Weighted cluster bounds for the pair-hopping model on the sawtooth chain at n = 1

Spin-½ electrons move on an infinite one-dimensional lattice with sites A and B in each cell. Each cell's bonds, with the far end's cell offset in brackets, are of two types:
  α (base): A–A(1), with t = 1, W = 2
  β (teeth): A–B, B–A(1), with t = 1.4, W = 3.92
Coordination numbers are 4 for A, and 2 for B.

  H = Σ_bonds [−t T_ij − W P_ij] + Σ_sites U d_i,

with T_ij = Σ_σ (c†_iσ c_jσ + h.c.), n_i = n_i↑ + n_i↓, d_i = n_i↑ n_i↓ and P_ij = c†_i↑ c†_i↓ c_j↓ c_j↑ + h.c. Here U = −2. There is n = 1 electron per site, and e is the ground-state energy per site. How well do clusters of 2 to 8 sites bound e from below?

Bounds are rounded outwards (lower ones down, upper ones up), and levels are rounded down unless marked “about”. Unless stated otherwise, gaps and percentages come from the printed numbers.

Single bonds. Sharing each site's terms equally among its bonds writes H − μ Σ n_i, with μ = −1, as a sum of two-site operators h.
  α, 1 per cell (1 = A, 2 = A): h = −T_12 − 2 P_12 − 0.5(d_1 + d_2) + 0.25(n_1 + n_2). Its covalent and even ionic singlets form [[0.5, −2], [−2, −2]]. With N = 0 to 4 electrons the lowest levels are 0, −0.75, −0.75 − 0.25√89 ≥ −3.1085, −0.75 and 0.
  β, 2 per cell (1 = A, 2 = B): h = −1.4 T_12 − 3.92 P_12 − 0.5 d_1 − d_2 + 0.25 n_1 + 0.5 n_2. Its covalent and even ionic singlets form [[0.75, −2.8], [−2.8, −3.92]]. The levels are 0, −1.0306, −5.2309, −1.0306 and 0.
A cell has ⟨Σ n_i⟩ = 2, so e ≥ [−3.1085 + 2 × (−5.2309) − 1 × 2]/2 ≥ −7.7852.

Upper bounds come from trial states. Uncorrelated sites, filled at random so as to minimize just the on-site terms, have energy −1. A BCS state (on-site pair amplitudes up to 0.44) gives e ≤ −4.0075. Matrix-product states of bond dimension 16, 40 and 100 give e ≤ −4.4588, −4.4602 and −4.4603. A gap is the distance from a lower bound to −4.4603, relative to the energy −1 + 4.4603 = 3.4603 gained over the uncorrelated sites.

Anderson's clusters. Averaging a ground state over the lattice's symmetries keeps its energy and gives equivalent terms equal means. So if a cluster operator h has the same total coefficient, for each type of term, as one cell of H − μ Σ n_i, then 2e − 2μ = ⟨h⟩, which is at least the lowest level λ of h over all sectors of particle number and Sᶻ. Each bound has its own best μ, and a cluster's means refer to a mixture of the lowest states of h with the right density. The table gives the lower bound on e when each total is shared equally, and when the shares are optimized. Sites are named by position, so B1 is site B of cell 1.
row | sites | shape | bonds | largest sector | equal weights | optimized | gap | seconds
(a) | A0 B0 A1 | triangle | 1α 2β | 9 | −5.0585 | −5.0585 | 17% | <0.1
(b) | A0 B0 A1 B1 | triangle, one dangling site | 1α 3β | 36 | −5.1509 | −4.9279 | 14% | 0.2
(c) | A0 B0 A1 B1 A2 | two triangles | 2α 4β | 100 | −4.8220 | −4.6308 | 4.9% | 0.2
(d) | A0 B0 A1 B1 A2 B2 | two triangles, one dangling site | 2α 5β | 400 | −4.8479 | −4.6301 | 4.9% | 0.9
(e) | A0 B0 A1 B1 A2 B2 A3 | three triangles | 3α 6β | 1225 | −4.7198 | −4.5509 | 2.6% | 1
(f) | A0 B0 A1 B1 A2 B2 A3 B3 | three triangles, one dangling site | 3α 7β | 4900 | −4.7287 | −4.5508 | 2.6% | 28
With equal weights (b), (d) and (f) each lose to some smaller cluster. Optimized, (c) with 5 sites beats every equal-weight row.

Number the sites as listed, from 1. Row (b) has bonds α 13, β 12 23 34. Its optimized weights, at μ = −0.72, round to
  h = −T_13 − 0.71 T_12 − 1.4 T_23 − 0.69 T_34 − 2 P_13 + 0.07 P_12 − 3.92 P_23 − 3.99 P_34 + 0.21 d_1 − 2.21 d_3 − 6.4 d_2 + 4.4 d_4 − 0.27 n_1 + 0.99 n_3 + 2.86 n_2 − 2.14 n_4.
With 0, 1, 2, … electrons the lowest levels are about 0.00, −2.35, −7.39, −8.411, −8.416, −8.417, −7.74, −3.54, −1.12. The proved minimum gives e ≥ [−8.4168 − 0.72 × 2]/2 = −4.9284. A separate certificate, not shown, has less rounded coefficients, and its own minimum over all particle numbers gives −4.9279.

Row (c) has bonds α 13 35, β 12 23 34 45. Its optimized weights, at μ = −0.76, round to
  h = −(T_13 + T_35)/2 − 0.62(T_12 + T_45)/2 − 2.18(T_23 + T_34)/2 − 2(P_13 + P_35)/2 − 2.25(P_12 + P_45)/2 − 5.59(P_23 + P_34)/2 + 3.43(d_1 + d_5)/2 − 5.43 d_3 − 2(d_2 + d_4)/2 − 1.84(n_1 + n_5)/2 + 2.6 n_3 + 0.76(n_2 + n_4)/2.
The levels are about 0.00, −1.35, −5.86, −6.60, −7.741, −7.740, −7.742, −6.80, −6.23, −1.89, −0.96. The proved minimum gives e ≥ [−7.7425 − 0.76 × 2]/2 ≥ −4.6313. A separate certificate with less rounded coefficients gives −4.6308.

Row (d) has bonds α 13 35, β 12 23 34 45 56. Its optimized weights, at μ = −0.77, round to
  h = −0.48 T_13 − 0.52 T_35 − 0.31 T_12 − 1.04 T_23 − 1.04 T_34 − 0.36 T_45 − 0.05 T_56 − 0.99 P_13 − 1.01 P_35 − 1.1 P_12 − 2.79 P_23 − 2.81 P_34 − 1.13 P_45 − 0.01 P_56 + 1.72 d_1 − 4.67 d_3 + 0.95 d_5 − 1.03 d_2 − 0.97 d_4 − 0.92 n_1 + 2.23 n_3 − 0.54 n_5 + 0.4 n_2 + 0.37 n_4.
The levels are about 0.00, −1.29, −5.83, −6.51, −7.701, −7.719, −7.720, −7.720, −7.698, −6.76, −6.18, −1.82, −0.92. The proved minimum gives e ≥ [−7.7204 − 0.77 × 2]/2 = −4.6302. A separate certificate with less rounded coefficients gives −4.6301.

Row (e) has bonds α 13 35 57, β 12 23 34 45 56 67. In its certificate, at μ = −0.79, h is the sum over rows of the coefficient times the average of the operators.
operators | equal share | mean at equal shares (uncertified) | optimized coefficient, rounded
T_ij on α bonds, total −1:
  T_13, T_57 | 2/3 | 0.33 | −0.5
  T_35 | 1/3 | 0.28 | −0.5
T_ij on β bonds, total −2.8:
  T_12, T_67 | 1/3 | 0.96 | −0.31
  T_23, T_56 | 1/3 | 0.50 | −1.08
  T_34, T_45 | 1/3 | 0.64 | −1.41
d_i on A, total −2:
  d_1, d_7 | 1/2 | 0.44 | 1.47
  d_3, d_5 | 1/2 | 0.44 | −3.47
d_i on B, total −2:
  d_2, d_6 | 2/3 | 0.45 | −0.92
  d_4 | 1/3 | 0.48 | −1.08
P_ij on α bonds, total −2:
  P_13, P_57 | 2/3 | 0.42 | −0.98
  P_35 | 1/3 | 0.40 | −1.02
P_ij on β bonds, total −7.84:
  P_12, P_67 | 1/3 | 0.70 | −0.91
  P_23, P_56 | 1/3 | 0.47 | −3.02
  P_34, P_45 | 1/3 | 0.56 | −3.91
n_i on A, total 0.79:
  n_1, n_7 | 1/2 | 0.98 | −0.8
  n_3, n_5 | 1/2 | 0.97 | 1.59
n_i on B, total 0.79:
  n_2, n_6 | 2/3 | 1.01 | 0.36
  n_4 | 1/3 | 1.05 | 0.43
The levels are about 0.00, −0.92, −4.73, −5.19, −6.76, −7.02, −7.523, −7.521, −7.521, −7.16, −6.94, −5.37, −5.03, −1.25, −0.84. The proved minimum gives e ≥ [−7.5229 − 0.79 × 2]/2 ≥ −4.5515. A separate certificate with less rounded coefficients gives −4.5509. Equal weights let ⟨T_12⟩ exceed ⟨T_23⟩ by 0.46, and the optimum brings both to about 0.62.

Reweighting (e) gains 0.1689, or 65% of its gap at equal weights. By the unrounded bounds of separate runs, reweighting only P_ij gives 55% of that gain, only T_ij gives 22%, only d_i gives 1% and only n_i gives under 1%. Reweighting all but P_ij gives 64%, all but T_ij gives 70%, all but d_i gives 85% and all but n_i gives 85%.

The gap 0.0906 of (e) splits among the terms of H by the difference of their uncertified means:
term | coefficient per site | mean in the bound | in the best trial state | part of the gap
T_ij on α bonds | −0.5 | 0.2652 | 0.2659 | −0.0004
T_ij on β bonds | −1.4 | 0.6212 | 0.6239 | −0.004
d_i on A | −1 | 0.4394 | 0.4256 | 0.014
d_i on B | −1 | 0.4748 | 0.4860 | −0.011
P_ij on α bonds | −1 | 0.4029 | 0.3760 | 0.027
P_ij on β bonds | −3.92 | 0.5693 | 0.5526 | 0.065

Result: −4.5508 ≤ e ≤ −4.4603, a gap of 2.6%. The lower bound comes from row (f), by a separate certificate that is not shown. The best mean-field energy found, −4.0075, is too high by 0.4528 to 0.5433.